Is there a bond in the 5dσ state of FH⁹⁺?

An electron in ℝ³ has H = −½Δ − 9/r_A − 1/r_B in atomic units, with A and B fixed R apart. In ξ = (r_A+r_B)/R and η = (r_B−r_A)/R, the level that becomes 5d in the united atom, 5dσ, has axial angular momentum m = 0, 2 nodes in ξ and 2 nodes in η. With its energy E(R), does W = E + 9/R have a well, or dip under its limit at infinite R?

Bounds are rounded outwards (lower ones down, upper ones up), with distances after "good to" rounded up. The percentage and the limit on t come from the printed numbers, and are rounded down.

3sσ, 4pσ and 5dσ never cross, so at large R they end at −9/2 (n = 3 on A), −81/32 (n = 4 on A) and −81/50 (n = 5 on A), 5dσ with parabolic numbers n₁ = 2, n₂ = 2. There W ≈ −81/50 + 8/R + 100/(27R³) (uncertified), which repels at long range through the charges 1 and 8 of the fragments.

With E = −2p²/R², 2r_Ar_B(H−E) is the sum of X = −∂(ξ²−1)∂ + p²(ξ²−1) − 10Rξ on ξ > 1 and Y = −∂(1−η²)∂ + p²(1−η²) − 8Rη on |η| < 1. X's third eigenvalue α and Y's third β grow with p and cancel at the level, so 5dσ lies above a trial energy exactly when α + β > 0 there. On Laguerre and Legendre series, X and Y are diagonal plus a sum of squares. Dropping the squares beyond a cut gives exact floors under α and β, and zeroing the coefficients beyond it gives ceilings. At R = 45.1, cuts at N Laguerre and L Legendre terms give:
N | L | W ≥ | W ≤ | above −81/50?
4 | 16 | −2.668 | −1.118 | undecided
4 | 18 | −2.069 | −1.246 | undecided
4 | 20 | −1.589 | −1.340 | yes
4 | 23 | −1.514 | −1.416 | yes
4 | 26 | −1.453 | −1.439 | yes
4 | 29 | −1.444 | −1.442 | yes

By the virial theorem the product RE falls as R grows, with slope −⟨−½Δ⟩. So a floor under E at R keeps W ≥ −81/50 inwards as far as (RE + 9)/(−81/50). From R = 50:
E(50) ≥ −1.64, so RW ≥ 50×(−1.64) + 9 = −73, good to 45.1.
E(45.1) ≥ −1.65, so RW ≥ 45.1×(−1.65) + 9 = −65.415, good to 40.4.
E(40.4) ≥ −1.65, so RW ≥ 40.4×(−1.65) + 9 = −57.66, good to 35.6.
E(35.6) ≥ −1.65, so RW ≥ 35.6×(−1.65) + 9 = −49.74, good to 30.8.
E(30.8) ≥ −1.66, so RW ≥ 30.8×(−1.66) + 9 = −42.128, good to 26.1.
E(26.1) ≥ −1.66, so RW ≥ 26.1×(−1.66) + 9 = −34.326, good to 21.2.
E(21.2) ≥ −1.67, so RW ≥ 21.2×(−1.67) + 9 = −26.404, good to 16.3.
E(16.3) ≥ −1.69, so RW ≥ 16.3×(−1.69) + 9 = −18.547, good to 11.5.
E(11.5) ≥ −1.71, so RW ≥ 11.5×(−1.71) + 9 = −10.665, good to 6.6.
E(6.6) ≥ −1.77, so RW ≥ 6.6×(−1.77) + 9 = −2.682, good to 1.7.
E(1.7) ≥ −2, so RW ≥ 1.7×(−2) + 9 = 5.6, which isn't negative.
These 11 steps (0.1 s) prove W ≥ −81/50 for all R ≤ 50. They exclude neither a well above −81/50 nor one beyond 50. The 8/R alone would allow steps of 8/(81/50) ≈ 4.94; the first is 4.9, and the shortest but the last 4.7.

At R = 45.1, E ≤ −1.6421 lies at least 0.0221 under −81/50, which is at least 11% of the repulsion 9/45.1. Multiplying both charges by t and dividing R by t multiplies E by t² and the repulsion by t³, so 5dσ would dip under its limit for t < 0.11.